⁵⁹Cu in the f7/2–p3/2 shell model with a quadrupole force, spin 7/2

⁵⁹Cu is modelled as nine protons and ten neutrons outside an inert ⁴⁰Ca core, in the finite basis of the orbits 0f7/2 and 1p3/2 at ε = 0 and 2.1 MeV. They interact only through the force −0.06 MeV·(r₁r₂/b²)² P₂(cos θ₁₂) between distinct nucleons, for oscillator orbitals of length b. Bound E, the lowest of the 197 levels with spin I = 7/2.

Bounds are rounded outwards (lower ones down, upper ones up). Gaps come from the printed numbers, and each set of other percentages is rounded to sum to 100%, counting any unlisted rest.

Diagonal elements of the interaction V, in MeV:
f7/2–f7/2, J = 0…7: −0.289, −0.234, −0.135, −0.014, 0.096, 0.152, 0.096, −0.135
f7/2–p3/2, J = 2…5: −0.167, 0.027, 0.243, −0.297 (T = 0) and −0.180, 0.089, 0.058, 0.135 (T = 1)
p3/2–p3/2, J = 0…3: −0.243, −0.049, 0.146, −0.049
Between J = 0 pairs in f7/2, p3/2, V ≈ [−0.289, −0.305; −0.305, −0.243].

Average over all determinants of protons (f7/2)⁸ (p3/2)¹, neutrons (f7/2)⁸ (p3/2)². Pair counts times means of the unrounded V, isospin 0 then 1, are 36·(−0.0321) + 84·0.0413 for f7/2–f7/2, 12·(−0.0540) + 36·0.0540 for f7/2–p3/2 and 1.25·(−0.0486) + 1.75·0.0810 for p3/2–p3/2. With Σε = 6.3, this centroid, taken without regard to spin, is 9.99.

H is the sum over 171 pairs of V + (ε₁ + ε₂)/18, whose lowest eigenvalues, with their (J, T), are at least −0.486 (0, 1), −0.366 (1, 0), −0.314 (5, 0) and −0.312 (2, 1). So E ≥ 171·(−0.486) ≥ −83.11. By Sasaki's bound one pair state holds at most (19 − 1)/2 = 9 pairs, so filling the multiplets gives E ≥ 27·(−0.486) + 27·(−0.366) + 99·(−0.314) + 18·(−0.312) ≥ −59.71.

Minimizing ⟨H⟩ over two-body density matrices that obey necessary conditions gives a lower bound. Coupled to good angular momentum, the matrix has 30 entries, with ⟨I²⟩ = 63/4 (which fixes the spin only on average) and ⟨T²⟩ ≥ 3/4. D, Q and G require ⟨O†O⟩ ≥ 0 for O = aa, a†a† and a†a, and T1 and T2 require ⟨O†O + OO†⟩ ≥ 0 for a†a†a† and a†a†a, in blocks labelled by the rank and isospin of O. Where a row's optimum clearly violates a block not yet imposed, one is named.
conditions | blocks, largest size | E ≥ | gap | violated eigenvalue | time
D | 12, 3 | −45.46 | 9666% | G(1, 0): −14 | 20 ms
DQ | 24, 3 | 8.35 | 259% | G(3, 0): −0.94 | 30 ms
DG | 28, 4 | 8.47 | 238% | Q(2, 1): −0.052 | 40 ms
DQG | 40, 4 | 9.22 | 107% | T2(3/2, 1/2): −0.22 | 50 ms
+T1 | 58, 12 | 9.30 | 93% | T2(3/2, 1/2): −0.061 | 0.1 s
+T2 | 79, 34 | 9.48 | 61% | – | 0.3 s
From above, diagonalization (991 states, 0.2 s) gives 9.83. So 9.48 ≤ E ≤ 9.83 MeV, with the lower bound from the +T2 row, whose own certificate isn't printed. Gaps to that upper bound are shares of 0.572 MeV, the depth of V's lowest eigenvalue.

In the trial state, the DQG certificate's squares make up its gap of 0.61 MeV (G 60%, Q 38%, D 2%). Of its 16 G blocks, these matter most. Listed, from unrounded values, are the lowest eigenvalue at the DQ optimum, the MeV lost if the block is dropped, its squares' value in the trial state, and the main transitions in its leading square.
block | eigenvalue | loss | value | transitions
(2, 1) | −0.15 | 0.11 | 0.03 | 92% p3/2→f7/2, 5% f7/2→f7/2
(3, 0) | −0.94 | 0.10 | 0.23 | 63% p3/2→f7/2, 34% p3/2→p3/2
(2, 0) | 0.07 | 0.063 | 0.04 | 91% p3/2→f7/2, 4% f7/2→f7/2

The orbits' occupations (uncertified), and the number of pairs in the fullest J = 0 isotriplet:
optimum | f7/2 | p3/2 | pairs
DQ | 15.00 | 4.00 | 6.17
DQG | 15.62 | 3.38 | 2.97
+T1 | 15.58 | 3.42 | 2.96
+T2 | 15.62 | 3.38 | 2.90
diagonalization | 15.86 | 3.14 | 2.95

The lowest level of each of these spins, with the same H, has these two lower bounds and upper bound:
I | DQG | +T2 | E ≤
1/2 | 8.89 | 8.96 | 9.91
3/2 | 8.94 | 9.05 | 9.26
5/2 | 9.03 | 9.22 | 9.79
7/2 | 9.22 | 9.48 | 9.83
9/2 | 9.58 | 9.84 | 11.43
11/2 | 10.03 | 10.29 | 11.46
13/2 | 10.57 | 10.85 | 12.23
These figures can't order I = 1/2 or 5/2 against I = 3/2. Above the I = 3/2 level, I = 7/2 lies at 0.22 to 0.78, I = 9/2 lies at 0.58 to 2.38 and I = 11/2 lies at 1.03 to 2.41 MeV, and I = 13/2 lies above it too.